Extended Bose–Hubbard model on the body-centred tetragonal lattice at filling 1/2

Each site of the infinite body-centred tetragonal lattice (square layers, each site above the centre of a square) holds any number of bosons, n = b†b. A site has 4 in-plane bonds and 8 interlayer bonds.
H = −Σ_in-plane K_ij − ½ Σ_interlayer K_ij + 3 Σ_in-plane n_i n_j + (3/2) Σ_interlayer n_i n_j + Σ u_i, with K_ij = b_i†b_j + h.c. and u = 15n(n − 1).
Bound e, the lowest energy per site at mean density ⟨n⟩ = 1/2.

Bounds and percentage ranges are rounded outwards (lower ends down, upper ends up). Gaps and other percentages come from the printed numbers.

Anderson's bound writes H as a sum of overlapping cluster Hamiltonians h, each at least its lowest level. Single bonds need no chemical potential here. Each h conserves N = Σ n, so small N can be diagonalized (levels at or near the minimum are rounded down, to certified floors). For the tail of large N, h is bounded by a sum of one-site floors, since ±K_ij ≤ n_i + n_j, and n_i n_j ≥ 0.
An in-plane bond has h = −K₁₂ + 3n₁n₂ + (1/8)(u₁ + u₂). On |1, 1⟩, |2, 0⟩ (symmetrized) it is [3, −2; −2, 15/4]. For N = 0…2 the lowest levels are 0, −1.0001, 1.34. For whole n the floor is 1.875n² − 2.875n ≥ 3n − 4.25 on each end, so h ≥ 3N − 8.5, which is at least 0.5 from N = 3 on.
An interlayer bond has 1/2 times the h of an in-plane bond.
So e ≥ 2 × (−1.0001) + 4 × (−0.5001) ≥ −4.001.

For the star of bonds around a site, let h be 0.33u − 2.95n at the centre, plus the mean of 0.25u − 1.23n − 2K + 6n n_centre over its 4 in-plane neighbours, plus the mean of 0.42u − 2.04n − 2K + 6n n_centre over its 8 interlayer neighbours. For N = 0…5 the lowest levels are 0, −3.428, −3.5105, −3.5, −3.459, −3.415, and none is below −3.502 from there to N = 23. For whole n the floor is 4.95n² − 11.9n ≥ n − 7.95 on the centre, 0.9375n² − 1.745n ≥ n − 1.8075 on each of 4 tips and 0.7875n² − 1.2925n ≥ n − 1.505 on each of 8 tips, so h ≥ N − 27.22, which is at least −3.22 from N = 24 on. The stars add up to H with u replaced by u − 6.22n, so e ≥ 3.11 − 3.5105 ≥ −0.401.

Trial states bound e from above. The best Gutzwiller product of one-site states that was found has probabilities P(0), P(1), … ≈ 0.517, 0.467, 0.016, <0.001, … with |⟨b⟩| = 0.62. From its unrounded amplitudes, on-site energy 0.495, neighbours' interaction 3 and hopping −3.04 give e ≤ 0.455. Products of clusters of 2 sites, holding 1/4 of the in-plane bonds, give 0.405. Those of 3 sites, holding 1/3 of the in-plane bonds, give 0.389. Those of 4 sites, holding 1/2 of the in-plane bonds, give 0.355.

In the table, a cluster's bonds first have equal weights within a class, each with its share of its ends. Then each u, n, K_ij and n_i n_j gets its own weight. The chemical potential is optimized for every entry. Sectors up to the listed N are certified one by one, on symmetric states, which hold the lowest level by Perron–Frobenius. A 4-clique is four mutually bonded sites. An asterisk means that the tail's floor is reached, so a higher N could do better. Gaps from the reweighted bounds to 0.355 are relative to T = 3.01, the size of the hopping energy in the cluster product.
clusters | sites | N ≤ | states in the largest sector | e ≥ (equal) | e ≥ (reweighted) | gap | seconds
bonds | 2, 2 | 24 | 13 | −4.001 | −4.001 | 145% | 0.1
triangles | 3 | 5 | 12 | −1.557 | −1.547 | 63% | 0.05
4-cliques | 4 | 6 | 16 | −1.468 | −1.468 | 61% | 0.02
stars | 13 | 22 | 85558 | −0.981* | −0.398* | 25% | 65

For the stars, leaving the weights of n or of u unoptimized gives −0.514 or −0.959. With all weights free, also making equivalent sites agree on every P(n) up to n = 4 adds nothing visible. Thus −0.398 ≤ e ≤ 0.355, and the Gutzwiller bound is too high by 3.3% to 29% of T.

With the hopping scaled by s, using reweighted 4-cliques:
s | e ≥ | Gutzwiller e ≤ | its largest |⟨b⟩|
1/4 | 0.910 | 1.501 | <0.01
1/2 | 0.189 | 1.501 | <0.01
3/4 | −0.613 | 1.188 | 0.59
5/4 | −2.357 | −0.328 | 0.63
3/2 | −3.272 | −1.150 | 0.65
2 | −5.147 | −2.876 | 0.67
As e is concave in s, the true hopping energy at s = 1 is at least (−5.147 − 0.355)/1 = −5.502 and at most (0.355 − 0.91)/0.75 = −0.74.